A donor near a hard surface in a strong magnetic field

A unit charge sits at the origin, and the electron is kept to −0.1 < z by a hard wall, with no image forces. In effective atomic units the nonrelativistic electron has H = ½(p + A)² − 5000 − 1/r, with A = 5000(−y, x, 0), so B = 10000, and the lowest Landau level is at 0. In the 3D continuum, enclose E, the second level with L_z = −2.

Bounds, including those on constants and percentages, are rounded outwards (lower ones down, upper ones up), as are the least and greatest depths; even an exact value may get a small safety margin. Gaps and percentages come from the printed numbers.

The Landau level n costs 10000n. Let Vₙ(z) be the attraction's element between levels 0 and n. A unit charge at the origin has V₀ = √5000·[(3 − 4ζ² + 4ζ⁴)g + 6ζ − 4ζ³]/8, with ζ = √5000·|z| and g = √π exp(ζ²) erfc ζ. That peaks at (3/8)√(5000π) ≤ 47, where (Vₙ/V₀)² = 1/12, 3/128 and 5/512 for n = 1, 2, 3, and falls as 1/|z| − 0.0003/|z|³. On n ≥ 1, a computed matrix norm gives 1/r ≤ 0.53n√B, so the attraction uses at most 0.53/√10000 ≤ 0.0054 of those levels' cost. Completing the square on them puts E between the second levels of the 1D wells V₀ and
  W = V₀ + Y/0.9946,  Y = Σ Vₙχₙ over all n ≥ 1.
Freezing z gives χₙ = Vₙ/(10000n), and Schur's test allows the smoothed χₙ = (10000n + ½p_z²)⁻¹Vₙ, taken on the whole line. The table's Y is summed from unrounded Vₙ.
z | axial attraction | V₀ | V₁ | V₂ | frozen Y | smoothed Y
0 | ∞ | 47.0 | 13.6 | 7.2 | 0.022 | 0.018
0.005 | 200 | 45.3 | 12.2 | 6.0 | 0.017 | 0.015
0.01 | 100 | 41.4 | 9.46 | 4.1 | 0.010 | 0.0095
0.02 | 50.0 | 32.9 | 5.06 | 1.5 | 0.0027 | 0.0030
0.04 | 25.0 | 21.5 | 1.54 | 0.24 | 2.4e-4 | 2.9e-4
0.1 | 10.0 | 9.72 | 0.155 | 0.0058 | 2.4e-6 | 2.5e-6
0.4 | 2.50 | 2.50 | 0.00269 | 7.1e-6 | 7.2e-10 | 7.2e-10

The nodes of u″ = −q²u, q² = 2(depth + ε), count the levels below ε. Take ε = −0.44 with the frozen W's greatest depth in each step, and ε = −0.078 with V₀'s least. Start from u(−0.1) = 0, and carry q and u′/u unrounded.
z | greatest | q | final u′/u | least | q | final u′/u
−0.1 to −0.02 | 33 | 8.07 | 10.7 | 9.71 | 4.39 | 12.0
−0.02 to 0.02 | 47.1 | 9.66 | 4.67 | 32.9 | 8.10 | 6.19
0.02 to 0.04 | 33 | 8.07 | 3.07 | 21.4 | 6.53 | 4.74
0.04 to 0.08 | 21.6 | 6.51 | 1.19 | 11.9 | 4.86 | 3.17
0.08 to 0.14 | 12 | 4.81 | −0.222 | 7.02 | 3.73 | 1.95
0.14 to 0.22 | 7.05 | 3.64 | −1.33 | 4.5 | 2.97 | 1.06
0.22 to 0.4 | 4.53 | 2.86 | −4.01 | 2.49 | 2.20 | 0.118
0.4 to 0.6 | 2.5 | 2.03 | −32.4 | 1.66 | 1.78 | −0.530
0.6 to 1.7 | 1.67 | 1.57 | −0.167 (after a node) | 0.587 | 1.01 | 45.1 (after a node)
1.7 to 2.3 | 0.59 | 0.548 | −0.395 | 0.434 | 0.844 | 1.46
2.3 to 2.9 | 0.436 | 0.0894i | −0.511 | 0.344 | 0.729 | 0.577
2.9 to 3.6 | 0.346 | 0.434i | −0.588 | 0.277 | 0.631 | 0.194
3.6 to 4.5 | 0.279 | 0.567i | −0.626 | 0.221 | 0.535 | −0.0714
4.5 to 5.9 | 0.223 | 0.659i | −0.474 | 0.169 | 0.427 | −0.408
Beyond 5.9 the depths 0.17 and 0 add a node if u′/u < −0.735 and −0.395. With 1 and 2 nodes, −0.44 ≤ E ≤ −0.078.

With fine steps, and χ₁ to χ_N smoothed and used in the trial f(z)(|0⟩ + Σχₙ|n⟩):
N | lower | upper | gap/binding | seconds
0 | −0.183115 | −0.183071 | 0.024% | 0.3
1 | −0.183114 | −0.183079 | 0.019% | 0.3
3 | −0.183114 | −0.183080 | 0.019% | 0.3
10 | −0.183114 | −0.183080 | 0.019% | 0.3
Relative gaps use the electron's binding energy at the best upper bound, 0.18308. The adiabatic approximation, which keeps V₀ alone, has its level between −0.183105 and −0.183071. So the fine steps account for a gap of at most 0.019%, and that approximation misses at most 0.024% of the binding.

The adiabatic state has ⟨V₀⟩ ≈ 0.440, ⟨z⟩ ≈ 4.1 and √⟨z²⟩ ≈ 4.48 (uncertified), and rms distance from the axis √(6/10000) ≈ 0.0245.

Varying the wall's z:
wall's z | lower | upper
1 | −0.0695830 | −0.0695734
0 | −0.124633 | −0.124612
−0.2 | −0.280069 | −0.280024
−0.5 | −0.352568 | −0.352512
−1 | −0.385260 | −0.385197
−2 | −0.429022 | −0.428946